Two coupled potential curves

(a) A particle on the line with two internal states has H = −d²/dx² + [[V₁, C], [C, V₂]] (ħ²/2m = 1), with V₁ = x² + 2x, V₂ = 9x² + 1 and C = 2. Enclose its lowest energy E₀.
(b) As in (a), with C = 3.
(c) As in (a), with C = 5.

Bounds are rounded outwards (lower ones down, upper ones up). Gaps and percentages come from the rounded numbers as printed.

(a) Each channel obeys −d²/dx² ≥ W′ − W² with a W of its own. So with Uᵢ = Vᵢ + Wᵢ′ − Wᵢ², H ≥ E if U₁ > E and (U₁ − E)(U₂ − E) ≥ C² everywhere.

The uncoupled oscillators' W₁ = x + 1 and W₂ = 3x give the constants 0 and 4, so E₀ ≥ 2 − √(2² + 4) = 2 − 2√2 > −0.829.

Take W₁ = 9x/10 + 7/10 and W₂ = 27x/10 + 1/2, and E = −5/8. Then
  U₁ − E = 19x²/100 + 37x/50 + 207/200 = (19/100)(x + 37/19)² + 239/760
  U₂ − E = 171x²/100 − 27x/10 + 163/40
  (U₁ − E)(U₂ − E) − C² = 3249x⁴/10000 + 1881x³/2500 + 5461x²/10000 + 221x/1000 + 1741/8000 = (3249/10000)x²(x + 22/19)² + (221/2000)(x + 1)² + 857/8000
so E₀ ≥ −5/8 = −0.625.

Upper bound. Put exp(−a(x − bᵢ)²/2) in channel i, with overlap exp(−a(b₁ − b₂)²/4). For a = 4/3, b₁ = −2/3 and b₂ = −1/6, the channels' energies are 2/3 + 3/8 − 8/9 = 11/72 and 2/3 + 27/8 + 5/4 = 127/24, and their coupling is 2e^(−1/12). So E₀ ≤ 49/18 − √((185/72)² + 4e^(−1/6)) < −0.438.

So −0.625 ≤ E₀ ≤ −0.438, a gap of 17% of the height above the lower adiabatic curve's minimum (1.13). Numerically (uncertified) E₀ ≈ −0.5439. On the same scale the lower bounds −0.829 and −0.625 miss it by 25% and 7.2%, and the upper by 9.4%.

(b) The uncoupled oscillators' W₁ = x + 1 and W₂ = 3x give the constants 0 and 4, so E₀ ≥ 2 − √(2² + 9) = 2 − √13 > −1.606.

Take W₁ = 7x/8 + 1/2 and W₂ = 11x/4 + 1/2, and E = −13/10. Then
  U₁ − E = 15x²/64 + 9x/8 + 77/40 = (15/64)(x + 12/5)² + 23/40
  U₂ − E = 23x²/16 − 11x/4 + 24/5
  (U₁ − E)(U₂ − E) − C² = 345x⁴/1024 + 249x³/256 + 511x²/640 + 17x/160 + 6/25 = (345/1024)x²(x + 166/115)² + (2839/29440)(x + 92/167)² + 14077/66800
so E₀ ≥ −13/10 = −1.3.

For a = 3/2, b₁ = −1/2 and b₂ = −1/4, the channels' energies are 3/4 + 1/3 − 3/4 = 1/3 and 3/4 + 3 + 25/16 = 85/16, and their coupling is 3e^(−3/128). So E₀ ≤ 271/96 − √((239/96)² + 9e^(−3/64)) < −1.022.

So −1.300 ≤ E₀ ≤ −1.022, a gap of 19% of the height above the lower adiabatic curve's minimum (1.45). Numerically (uncertified) E₀ ≈ −1.1774. On the same scale the lower bounds −1.606 and −1.300 miss it by 30% and 8.5%, and the upper by 11%.

(c) The uncoupled oscillators' W₁ = x + 1 and W₂ = 3x give the constants 0 and 4, so E₀ ≥ 2 − √(2² + 25) = 2 − √29 > −3.39.

Take W₁ = 7x/8 + 3/8 and W₂ = 23x/8 + 3/8, and E = −61/20. Then
  U₁ − E = 15x²/64 + 43x/32 + 1211/320 = (15/64)(x + 43/15)² + 223/120
  U₂ − E = 47x²/64 − 69x/32 + 2171/320
  (U₁ − E)(U₂ − E) − C² = 705x⁴/4096 + 493x³/1024 + 15071x²/10240 + 4897x/5120 + 69081/102400 = (x + 2/5)²[(705/4096)(x + 704/705)² + 287795/288768] + (1/1024)(x − 849/50)² + 65963/320000
so E₀ ≥ −61/20 = −3.05.

For a = 3/2, b₁ = −1/2 and b₂ = −1/4, the channels' energies are 3/4 + 1/3 − 3/4 = 1/3 and 3/4 + 3 + 25/16 = 85/16, and their coupling is 5e^(−3/128). So E₀ ≤ 271/96 − √((239/96)² + 25e^(−3/64)) < −2.65.

So −3.05 ≤ E₀ ≤ −2.65, a gap of 23% of the height above the lower adiabatic curve's minimum (1.77). Numerically (uncertified) E₀ ≈ −2.822. On the same scale the lower bounds −3.39 and −3.05 miss it by 32% and 13%, and the upper by 9.7%.